Cutting a C₂₂H₁₆ hydrocarbon with four hexagons into fragments: lower bounds in the extended Hubbard model

The molecule is C₂₂H₁₆, with the SMILES C=Cc1ccc2c(ccc3c4cccc(C=C)c4ccc23)c1. Its 22 carbons, numbered in that order, have one π orbital each, and the 25 bonds are 1–2–…–17, 18–19–20–21, 3–22, 6–21, 7–22, 10–21, 11–18 and 15–18. The Hamiltonian is H = −Σ tᵢⱼhᵢⱼ + U Σ nᵢ↑nᵢ↓ + V Σ (nᵢ − 1)(nⱼ − 1), where hᵢⱼ = Σσ (c†ᵢσ cⱼσ + h.c.) hops along a bond. The hopping tᵢⱼ is 1.1 on 1–2 and 16–17, 0.9 on 2–3 and 15–16, and 1 on the other bonds, with U = 8 and V = 1.5 on the bonds.

We bound E₀, the lowest energy of this finite lattice model with 22 π electrons, using interacting pieces of at most six atoms.

Bounds are rounded outwards (lower ones down, upper ones up, after a tiny safety margin that can shift even round values). Gaps and percentages come from the printed numbers.

From above, the best determinant found, which breaks spin symmetry with |n↑ − n↓| up to 0.94, gives −7.414 and a matrix-product state of bond dimension 300 gives E₀ ≤ −9.548, with a hopping energy of −17.7. For a lower bound, put xᵢ = nᵢ − 1 and qᵢ = xᵢ²/2. Since Σxᵢ = 0, the on-site terms equal 8Σqᵢ. If H is cut into pieces, E₀ is at least the sum of their lowest eigenvalues, each taken over all electron numbers N and spins S (Anderson's bound).

Start with the bonds. Each term is shared equally among those of the 25 pieces that contain it. Like pieces share a row.

piece | how many | N, S | energy ≥
−1.1h₁₂ + 8q₁ + 4q₂ + 1.5x₁x₂ | 2 | 2, 0 | −0.8969
−0.9h₂₃ + 4q₂ + (8/3)q₃ + 1.5x₂x₃ | 2 | 2, 0 | −1.1034
−h₃₄ + (8/3)q₃ + 4q₄ + (3/2)x₃x₄ | 10 | 2, 0 | −1.2834
−h₄₅ + 4(q₄ + q₅) + (3/2)x₄x₅ | 5 | 2, 0 | −1.1085
−h₆₇ + (8/3)(q₆ + q₇) + (3/2)x₆x₇ | 6 | 2, 0 | −1.5001

So E₀ ≥ −2×0.8969 − 2×1.1034 − 10×1.2834 − 5×1.1085 − 6×1.5001 = −31.3777. The pieces' ground states disagree: ⟨q₂⟩ is 0.071 in {1, 2} but 0.137 in {2, 3} (the trial state has 0.053). Moving a little of a term to the piece where it contributes the higher energy raises the sum.

The next table tunes the shares, then adds a free-electron piece that spans the whole graph (its minimum is −Σ|one-electron levels|), and then lets overlapping pieces trade terms Sᵢ·Sⱼ, xᵢxⱼ and longer hops that cancel in the sum. A piece that lies inside a larger one is dropped. A linking piece is a bond that those rings miss, with its neighbours if that makes at most six.

pieces | how many | atoms in each | equal | tuned | free piece | trades | gap/hopping energy | seconds
bonds | 25 | 2 | −31.38 | −30.77 | −23.65 | −23.65 | 80% | 6.5
stars (an atom and its neighbours) | 20 | 3–4 | −16.25 | −12.05 | −12.05 | −11.99 | 14% | 11
connected triples | 36 | 3 | −18.70 | −14.68 | −14.68 | −14.64 | 29% | 15
hexagons with linking pieces | 6 | 5–6 | −13.75 | −12.91 | −12.91 | −12.87 | 19% | 17
connected sets of four | 61 | 4 | −17.90 | −11.70 | −11.70 | −11.39 | 10% | 170
bonds with all their neighbours | 23 | 4–6 | −15.50 | −11.12 | −11.12 | −10.85 | 7.4% | 130

For the bonds with all their neighbours, the three steps remove 74%, 0% and 5% of the equal shares' gap. The stars end above the hexagons with linking pieces, although the latter have up to six atoms.

Here is a whole certificate on the hexagons with linking pieces, with the shares from the column “tuned” rounded. A piece's slack is its mean in the trial state less its bound.

piece | copies | N, S | energy ≥ | slack
−1.1h₁₂ − 0.9h₂₃ − 0.4h₃₄ − 0.3h₃,₂₂ + 8(q₁ + q₂) + 6.4q₃ + 0.7q₄ + 1.5(x₁x₂ + x₂x₃) + 0.9x₃x₄ + 1.1x₃x₂₂ | 1 | 4, 0 or 6, 0 | −1.203 | 0.098
−0.6h₃₄ − 0.7h₃,₂₂ − (h₄₅ + h₅₆ + h₇,₂₂) − 0.4h₆₇ + 1.6q₃ + 7.3q₄ + 8(q₅ + q₂₂) + 2.7q₆ + 3.9q₇ + 0.6x₃x₄ + 0.4x₃x₂₂ + 1.5(x₄x₅ + x₅x₆ + x₇x₂₂) + 0.8x₆x₇ | 1 | 6, 0 | −2.439 | 0.529
−0.6h₆₇ − (h₆,₂₁ + h₇₈ + h₈₉ + h₉,₁₀) − 0.5h₁₀,₂₁ + 5.3q₆ + 4.1q₇ + 8(q₈ + q₉) + 2.9q₁₀ + 5.2q₂₁ + 0.7(x₆x₇ + x₁₀x₂₁) + 1.5(x₆x₂₁ + x₇x₈ + x₈x₉ + x₉x₁₀) | 1 | 6, 0 | −2.846 | 1.098
−(h₁₀,₁₁ + h₁₈,₁₉ + h₁₉,₂₀ + h₂₀,₂₁) − 0.5h₁₀,₂₁ − 0.7h₁₁,₁₈ + 5.1q₁₀ + 5.4q₁₁ + 4.4q₁₈ + 8(q₁₉ + q₂₀) + 2.8q₂₁ + 1.5(x₁₀x₁₁ + x₁₈x₁₉ + x₁₉x₂₀ + x₂₀x₂₁) + 0.8(x₁₀x₂₁ + x₁₁x₁₈) | 1 | 6, 0 | −2.881 | 1.063
−(h₁₁,₁₂ + h₁₂,₁₃ + h₁₃,₁₄) − 0.3h₁₁,₁₈ − 0.6h₁₄,₁₅ − 0.4h₁₅,₁₈ + 2.6q₁₁ + 8(q₁₂ + q₁₃) + 7.9q₁₄ + 0.1q₁₅ + 1.9q₁₈ + 1.5(x₁₁x₁₂ + x₁₂x₁₃ + x₁₃x₁₄) + 0.7x₁₁x₁₈ + 0.4x₁₄x₁₅ − 0.5x₁₅x₁₈ | 1 | 6, 0 | −2.185 | 0.394
−0.4h₁₄,₁₅ − 0.9h₁₅,₁₆ − 0.6h₁₅,₁₈ − 1.1h₁₆,₁₇ + 0.1q₁₄ + 7.9q₁₅ + 8(q₁₆ + q₁₇) + 1.7q₁₈ + 1.1x₁₄x₁₅ + 1.5(x₁₅x₁₆ + x₁₆x₁₇) + 2x₁₅x₁₈ | 1 | 5, 1/2 | −1.378 | 0.203

So E₀ ≥ −1.203 − 2.439 − 2.846 − 2.881 − 2.185 − 1.378 = −12.932. The slacks add up to 3.385, which is this certificate's gap up to rounding, and 32% of that lies in the piece on {6, 7, 8, 9, 10, 21}. The best entry in the table of all the cuts gives −10.85 ≤ E₀ ≤ −9.548.